A sum of squares for a multi-spin Ising model in a transverse field on a sawtooth ring of four triangles

Each site has a spin ½ with Pauli matrices X, Y, Z, and a string is a product of these. Enclose the lowest eigenvalue E₀ of
  (a) H = −2Z₁Z₂Z₃ − 2Z₁Z₃Z₅Z₇ − 2Z₁Z₇Z₈ − 2Z₃Z₄Z₅ − 2Z₅Z₆Z₇ − 3X₁ − X₂ − 3X₃ − X₄ − 3X₅ − X₆ − 3X₇ − X₈
  (b) H = −2Z₁Z₂Z₃ − 2Z₁Z₃Z₅Z₇ − 2Z₁Z₇Z₈ − 2Z₃Z₄Z₅ − 2Z₅Z₆Z₇ − 2X₁ − 3X₂ − 2X₃ − 3X₄ − 2X₅ − 3X₆ − 2X₇ − 3X₈

(a) Giving each term its own lowest eigenvalue, E₀ ≥ −26. The aim is to write the energy as a constant plus squares A†A, whose means cannot be negative. H is unchanged by the site permutations (1 3 5 7)(2 4 6 8) and (1 3)(4 8)(5 7). Average the ground state over the group that these generate, and write ≃ between operators that then have equal means. Then H ≃ −8Z₁Z₂Z₃ − 2Z₁Z₃Z₅Z₇ − 12X₁ − 4X₂. In A†A, two strings with real coefficients leave a cross term only if they commute, and a relative factor i reverses that. Take
  A₁ = 4 − 4X₈ − Z₃Z₅Z₈ − Z₁Z₅Z₆Z₈
    A₁² = 34 − 32X₈ − 8Z₃Z₅Z₈ − 8Z₁Z₅Z₆Z₈ + 2Z₁Z₃Z₆ ≃ 34 − 32X₂ − 6Z₁Z₃Z₆ − 8Z₁Z₂Z₄Z₅
  A₂ = 8 − 2Z₁Z₂Z₃ − Z₁Z₃Z₅Z₇ − 2Z₁Z₇Z₈ − 6X₁
    A₂² = 109 − 32Z₁Z₂Z₃ − 16Z₁Z₃Z₅Z₇ − 32Z₁Z₇Z₈ − 96X₁ + 4Z₂Z₅Z₇ + 8Z₂Z₃Z₇Z₈ + 4Z₃Z₅Z₈ ≃ 109 − 64Z₁Z₂Z₃ − 16Z₁Z₃Z₅Z₇ − 96X₁ + 8Z₁Z₃Z₆ + 8Z₁Z₂Z₄Z₅
Let W = A₁² + A₂², and compare it with the energy term by term:
operator | coefficient in W | in 8H
Z₁Z₂Z₃ | −64 | −64
Z₁Z₃Z₅Z₇ | −16 | −16
X₁ | −96 | −96
X₂ | −32 | −32
Z₁Z₃Z₆ | −6 + 8 = 2 | 0
Z₁Z₂Z₄Z₅ | −8 + 8 = 0 | 0
1 | 34 + 109 = 143 | 0
So 8H ≃ W − 143 − 2Z₁Z₃Z₆. As ⟨W⟩ ≥ 0 and no string's mean exceeds 1 in size, E₀ ≥ (−143 − 2)/8 = −145/8 = −18.125.

For an upper bound, start from the state with X₁ = X₂ = X₃ = X₄ = X₅ = X₆ = X₇ = X₈ = 1. With c = cos θ and s = sin θ, U = exp(iθG/2) has U†PU = cP + i·sPG if P anticommutes with G. Apply U in turn for
  G = Z₅Z₆Y₇, c₁ = 24/25, s₁ = 7/25
  G = Y₃Z₄Z₅, c₂ = 24/25, s₂ = 7/25
  G = Y₁Z₇Z₈, c₃ = 24/25, s₃ = 7/25
  G = Z₁Y₂Z₃, c₄ = 24/25, s₄ = 7/25
Only products of the fixed strings have nonzero means in the starting state, so ⟨Z₁Z₂Z₃⟩ = s₄ = 7/25, ⟨Z₁Z₃Z₅Z₇⟩ = 0, ⟨Z₁Z₇Z₈⟩ = s₃ = 7/25, ⟨Z₃Z₄Z₅⟩ = s₂ = 7/25, ⟨Z₅Z₆Z₇⟩ = s₁ = 7/25, ⟨X₁⟩ = c₃c₄ = 576/625, ⟨X₂⟩ = c₄ = 24/25, ⟨X₃⟩ = c₂c₄ = 576/625, ⟨X₄⟩ = c₂ = 24/25, ⟨X₅⟩ = c₁c₂ = 576/625, ⟨X₆⟩ = c₁ = 24/25, ⟨X₇⟩ = c₁c₃ = 576/625, ⟨X₈⟩ = c₃ = 24/25. This gives ⟨H⟩ = −2·(7/25) − 2·(7/25) − 2·(7/25) − 2·(7/25) − 3·(576/625) − 24/25 − 3·(576/625) − 24/25 − 3·(576/625) − 24/25 − 3·(576/625) − 24/25 = −17.1392.

Hence −18.125 ≤ E₀ ≤ −17.1392, a gap of 5.8% of the trial energy's depth below the spectrum's mean (at 0). Numerically (uncertified) E₀ ≈ −17.3761, so the lower bound has 76% of the slack. Of the unrounded lower bound's slack in the ground state, in shares rounded to add up, the squares in turn hold 33%, 38%, and the leftover terms 29%.

(b) Term by term, E₀ ≥ −30. Average as before. Then H ≃ −8Z₁Z₂Z₃ − 2Z₁Z₃Z₅Z₇ − 8X₁ − 12X₂. Take
  A₁ = 10 − 3Z₁Z₂Z₃ − 9X₂ + iY₃Z₄Z₅ − Z₂Z₅Z₇
    A₁†A₁ = 192 − 60Z₁Z₂Z₃ − 180X₂ − 20Z₂Z₅Z₇ − 6Z₁Z₂X₃Z₄Z₅ + 6Z₁Z₃Z₅Z₇ ≃ 192 − 60Z₁Z₂Z₃ − 180X₂ − 20Z₁Z₃Z₆ − 6Z₁Z₂X₃Z₄Z₅ + 6Z₁Z₃Z₅Z₇
  A₂ = 9 − 3Z₁Z₃Z₅Z₇ − 2Z₅Z₆Z₇ − 10X₇ − 3iZ₁Y₇Z₈ + Z₁Z₃Z₆
    A₂†A₂ = 204 − 58Z₁Z₃Z₅Z₇ − 42Z₅Z₆Z₇ − 180X₇ + 30Z₁Z₃Z₆ + 18Z₃Z₅X₇Z₈ + 12Z₁Z₅Z₆X₇Z₈ − 60Z₁Z₇Z₈ − 20Z₁Z₃Z₆X₇ ≃ 204 − 58Z₁Z₃Z₅Z₇ − 102Z₁Z₂Z₃ − 180X₁ + 30Z₁Z₃Z₆ − 2X₁Z₂Z₅Z₇ + 12Z₁Z₂X₃Z₄Z₅
Let W = 3A₁†A₁ + 2A₂†A₂:
operator | in W | in 48H
Z₁Z₂Z₃ | 3·(−60) + 2·(−102) = −384 | −384
Z₁Z₃Z₅Z₇ | 3·6 + 2·(−58) = −98 | −96
X₁ | 2·(−180) = −360 | −384
X₂ | 3·(−180) = −540 | −576
Z₁Z₃Z₆ | 3·(−20) + 2·30 = 0 | 0
Z₁Z₂X₃Z₄Z₅ | 3·(−6) + 2·12 = 6 | 0
X₁Z₂Z₅Z₇ | 2·(−2) = −4 | 0
1 | 3·192 + 2·204 = 984 | 0
So 48H ≃ W − 984 + 2Z₁Z₃Z₅Z₇ − 24X₁ − 36X₂ − 6Z₁Z₂X₃Z₄Z₅ + 4X₁Z₂Z₅Z₇. Thus E₀ ≥ (−984 − 2 − 24 − 36 − 6 − 4)/48 = −22.

For an upper bound, start from the state with X₁ = X₂ = X₃ = X₄ = X₅ = X₆ = X₇ = X₈ = 1. Apply U in turn for
  G = Z₁Z₇Y₈, c₁ = 24/25, s₁ = 7/25
  G = Y₅Z₆Z₇, c₂ = 24/25, s₂ = 7/25
  G = Y₃Z₄Z₅, c₃ = 24/25, s₃ = 7/25
  G = Z₁Y₂Z₃, c₄ = 24/25, s₄ = 7/25
Then ⟨Z₁Z₂Z₃⟩ = s₄ = 7/25, ⟨Z₁Z₃Z₅Z₇⟩ = 0, ⟨Z₁Z₇Z₈⟩ = s₁ = 7/25, ⟨Z₃Z₄Z₅⟩ = s₃ = 7/25, ⟨Z₅Z₆Z₇⟩ = s₂ = 7/25, ⟨X₁⟩ = c₁c₄ = 576/625, ⟨X₂⟩ = c₄ = 24/25, ⟨X₃⟩ = c₃c₄ = 576/625, ⟨X₄⟩ = c₃ = 24/25, ⟨X₅⟩ = c₂c₃ = 576/625, ⟨X₆⟩ = c₂ = 24/25, ⟨X₇⟩ = c₁c₂ = 576/625, ⟨X₈⟩ = c₁ = 24/25. This gives ⟨H⟩ = −2·(7/25) − 2·(7/25) − 2·(7/25) − 2·(7/25) − 2·(576/625) − 3·(24/25) − 2·(576/625) − 3·(24/25) − 2·(576/625) − 3·(24/25) − 2·(576/625) − 3·(24/25) = −21.1328.

Hence −22 ≤ E₀ ≤ −21.1328, a gap of 4.1% of the trial energy's depth below the spectrum's mean (at 0). Numerically E₀ ≈ −21.4302, so the lower bound has 66% of the slack. The squares hold 18%, 19%, and the leftover terms 63%.